Bounds on ground-state correlations in the Hubbard model on the plaquette ladder at n = 1/2

Spin-½ electrons move on an infinite one-dimensional lattice with sites A, B, C and D in each cell. Each cell's bonds, with the far end's cell offset in brackets, are of three types:
  α (in plaquettes): A–B, C–D, with t = 1
  β (in plaquettes): A–C, B–D, with t = 1
  γ (between plaquettes): B–A(1), D–C(1), with t = 0.5
Each site has three bonds.

  H = −Σ_bonds t T_ij + Σ_sites U d_i,

with T_ij = Σ_σ (c†_iσ c_jσ + h.c.), n_i = n_i↑ + n_i↓ and d_i = n_i↑ n_i↓. Here U = 2. There are n = 1/2 electrons per site, or 2 per cell, and e is the ground-state energy per site. What can be proved about ⟨d(A0)⟩ and ⟨S(B0)·S(A1)⟩, with S_i the spin at i, and about other local means, in any ground state averaged over the translations and point symmetries of H? Sites are named by position, so B1 is site B of cell 1.

Bounds and proved ranges are rounded outwards (lower ends down, upper ends up), and a tiny safety margin can shift even round values. Percentages and ratios come from the printed numbers.

Averaging also over spin rotations changes none of the means bounded here. The state's expectation values (moments) have the given density, and obey four more kinds of constraint. Minimizing and maximizing a mean over all symmetric moments that do so is a semidefinite program, whose dual certifies the range.

Positivity: ⟨O†O⟩ ≥ 0 for every O on one bond, and for all linear combinations of the following. Operators are taken from windows: those of radius 0 to 5, counted in bonds, around the site A0 hold 1, 4, 8, 12, 16 and 20 sites. The largest supplies c_i; b_i. That of radius 1 supplies S_i; {n_i, n_i²}; c_i c_i; c†_i c_j; c_i c_j; ñ_i c_j; S_i c_j; c†_i c_j c_j; S_i S_j; S_i c_l. Here a pair i, j is a bond; l is two bonds from i; ñ_i = n_i − 1; b_iσ = (2n_i,−σ − 1)c_iσ. Adjoints and all spin components are included. Positivity is also imposed for all O on the sites A0 B0 C0, B0 D0 A1 and A0 B0 A1. These involve 788 moments and give e ≥ −0.94127.

Energy: a ground state lies below every trial state. Uncorrelated sites, filled at random so as to minimize just the on-site terms, have energy 0. A Hartree–Fock state with no appreciable local spins and about equal densities on all sites gives e ≤ −0.90677. Matrix-product states of bond dimension 16, 40 and 100 give e ≤ −0.93663, −0.93714 and −0.93716. So the moments' energy is held below −0.93716.

Stationarity: ⟨[H, O]⟩ = 0 for every number-conserving O. A search among O of low degree gave 34 independent equations with no new moments, raising the bound to −0.94102. Examples follow. We write P_ij = c†_i↑ c†_i↓ c_j↓ c_j↑ + h.c., X_ij = Σ_σ (c†_iσ c_jσ + h.c.) n_i,−σ, Y_ij = Σ_σ (c†_iσ c_jσ + h.c.)(n_i,−σ − n_j,−σ)², S_ij = ½ c†_i σ c_j + h.c. (σ being the Pauli matrices) and R_kij = c†_k↑ c†_k↓ (c_i↓ c_j↑ + c_j↓ c_i↑) + h.c.
O = Σ_σ n_i,−σ c†_iσ c_jσ − h.c., with i = C1, j = A1, gives after merging equivalent terms
  4⟨d(A1)⟩ − ⟨n(A1) n(C1)⟩ + 4⟨S(A1)·S(C1)⟩ + 2⟨P(A1,C1)⟩ + ⟨Y(A1,C1)⟩ + ⟨X(A1,D1)⟩ + 0.5⟨X(B0,C1)⟩ − 0.5⟨n(C1) T(A1,D1)⟩ + 2⟨S(C1)·S(A1,D1)⟩ + ⟨R(C1,A1,D1)⟩ − 0.25⟨n(C1) T(D0,A1)⟩ + ⟨S(C1)·S(D0,A1)⟩ + 0.5⟨R(C1,D0,A1)⟩ = 0.
From the best trial state's unrounded means these terms are about 0.140, −0.139, −0.416, 0.140, 0.394, 0.198, 0.027, −0.126, −0.378, 0.198, −0.016, −0.049 and 0.027, which cancel to three decimals. Without stationarity, the moments found at the lowest and highest ⟨d(A0)⟩ make it −0.18 and 0.16.
O = Σ_σ n_i,−σ c†_iσ c_jσ − h.c., with i = B0, j = A0, gives after merging equivalent terms
  4⟨d(A0)⟩ − ⟨n(A0) n(B0)⟩ + 4⟨S(A0)·S(B0)⟩ + 2⟨P(A0,B0)⟩ + ⟨Y(A0,B0)⟩ + ⟨X(A0,D0)⟩ + 0.5⟨X(A0,A1)⟩ − 0.5⟨n(B0) T(A0,D0)⟩ + 2⟨S(B0)·S(A0,D0)⟩ + ⟨R(B0,A0,D0)⟩ − 0.25⟨n(B0) T(A0,A1)⟩ + ⟨S(B0)·S(A0,A1)⟩ + 0.5⟨R(B0,A0,A1)⟩ = 0.
From the best trial state's unrounded means these terms are about 0.14000, −0.14631, −0.34928, 0.12034, 0.34926, 0.19791, −0.00043, −0.12596, −0.37840, 0.19804, 0.01461, −0.04236 and 0.02260, with sum 0.00002. Without stationarity, the moments found at the lowest and highest ⟨d(A0)⟩ make it −0.16 and 0.15.
O = Σ_σ n_i,−σ c†_iσ c_jσ − h.c., with i = A1, j = B0, gives after merging equivalent terms
  2⟨d(A0)⟩ + ⟨X(A1,A0)⟩ − 0.5⟨n(B0) n(A1)⟩ + 2⟨S(B0)·S(A1)⟩ + ⟨P(B0,A1)⟩ + ⟨Y(B0,A1)⟩ + ⟨X(B0,C1)⟩ − 0.5⟨n(A1) T(B0,B1)⟩ + 2⟨S(A1)·S(B0,B1)⟩ + ⟨R(A1,B0,B1)⟩ − 0.5⟨n(A1) T(B0,C1)⟩ + 2⟨S(A1)·S(B0,C1)⟩ + ⟨R(A1,B0,C1)⟩ = 0.
From the best trial state's unrounded means these terms are about 0.070, 0.007, −0.121, −0.012, 0.005, 0.082, 0.055, 0.029, −0.085, 0.045, −0.032, −0.098 and 0.055, which cancel to three decimals. Without stationarity, the moments found at the lowest and highest ⟨d(A0)⟩ make it −0.04 and 0.05.

Stability: the state is a ground state of H − μN for some chemical potential μ, so ⟨O†[H − μN, O]⟩ ≥ 0. This is imposed for linear combinations of one-site operators from the window of radius 1. Since μ is unknown, they have to conserve N. For Hermitian O it is the sum rule ⟨[O, [H, O]]⟩ ≥ 0:
  O = d(A1) gives ⟨X(A1,B1)⟩ + ⟨X(A1,C1)⟩ + 0.5⟨X(B0,A1)⟩ ≥ 0;
  O = n(A1) gives ⟨T(A1,B1)⟩ + ⟨T(A1,C1)⟩ + 0.5⟨T(B0,A1)⟩ ≥ 0.

The table has the proved ranges as constraints are added, and then as some are weakened again.
constraints | ⟨d(A0)⟩ | ⟨S(B0)·S(A1)⟩ | seconds
single bonds and energy | 0.0000 to 0.1469 | −0.376 to 0.126 | <0.1
positivity and energy | 0.0238 to 0.0421 | −0.047 to 0.019 | 3
+ stationarity | 0.0308 to 0.0368 | −0.043 to 0.017 | 4
+ stability | 0.0308 to 0.0368 | −0.043 to 0.017 | 4
all four, with the mean-field ceiling −0.90677 | 0.0239 to 0.0460 | −0.108 to 0.045 | 3
no energy ceiling | 0.0000 to 0.2501 | −0.349 to 0.126 | 3
no energy ceiling and no stability | 0.0000 to 0.2501 | −0.349 to 0.126 | 3
For ⟨d(A0)⟩, stationarity narrows the range by 67%. With no ceiling it is 42 times as wide. For ⟨S(B0)·S(A1)⟩, stationarity narrows the range by 9.1%. With no ceiling it is 7.9 times as wide.

With all constraints, the proved ranges are these, beside uncertified values.
mean | bonds apart | proved range | best trial state | mean field
⟨d(A0)⟩ | 0 | 0.0308 to 0.0368 | 0.0350 | 0.0625
⟨T(B0,A1)⟩ | 1 | 0.225 to 0.335 | 0.248 | 0.259
⟨T(A0,C0)⟩ | 1 | 0.936 to 0.980 | 0.973 | 1.000
⟨T(A0,B0)⟩ | 1 | 0.868 to 0.931 | 0.917 | 0.934
⟨T(B0,B1)⟩ | 2 | −0.016 to 0.045 | 0.002 | 0.000
⟨T(B0,C1)⟩ | 2 | 0.211 to 0.315 | 0.243 | 0.259
⟨S(B0)·S(A1)⟩ | 1 | −0.043 to 0.017 | −0.006 | −0.006
⟨S(A0)·S(C0)⟩ | 1 | −0.112 to −0.089 | −0.104 | −0.094
⟨S(A0)·S(B0)⟩ | 1 | −0.096 to −0.072 | −0.087 | −0.082
⟨S(B0)·S(C1)⟩ | 2 | −0.047 to 0.018 | −0.008 | −0.006
⟨S(B0)·S(B1)⟩ | 2 | −0.033 to 0.031 | 0.001 | 0.000
⟨n(B0) n(A1)⟩ | 1 | 0.194 to 0.285 | 0.242 | 0.242
⟨n(A0) n(B0)⟩ | 1 | 0.129 to 0.166 | 0.146 | 0.141
⟨n(A0) n(C0)⟩ | 1 | 0.123 to 0.152 | 0.139 | 0.125
⟨n(B0) n(C0)⟩ | 2 | 0.154 to 0.205 | 0.174 | 0.141
⟨n(B0) n(B1)⟩ | 2 | 0.163 to 0.353 | 0.249 | 0.250

The sign of the spin correlation is antiferromagnetic for ⟨S(A0)·S(C0)⟩ and ⟨S(A0)·S(B0)⟩, and left open for ⟨S(B0)·S(A1)⟩, ⟨S(B0)·S(C1)⟩ and ⟨S(B0)·S(B1)⟩. The ranges prove, for instance, ⟨T(A0,C0)⟩ > ⟨T(B0,A1)⟩, ⟨T(A0,C0)⟩ > ⟨T(A0,B0)⟩, ⟨T(A0,B0)⟩ > ⟨T(B0,A1)⟩ and ⟨S(B0)·S(A1)⟩ > ⟨S(A0)·S(C0)⟩. They exclude the mean-field value of ⟨d(A0)⟩, ⟨T(A0,C0)⟩, ⟨T(A0,B0)⟩ and ⟨n(B0) n(C0)⟩. The energy itself is known to 0.41% of the 0.93716 gained over the uncorrelated sites: −0.94102 ≤ e ≤ −0.93716.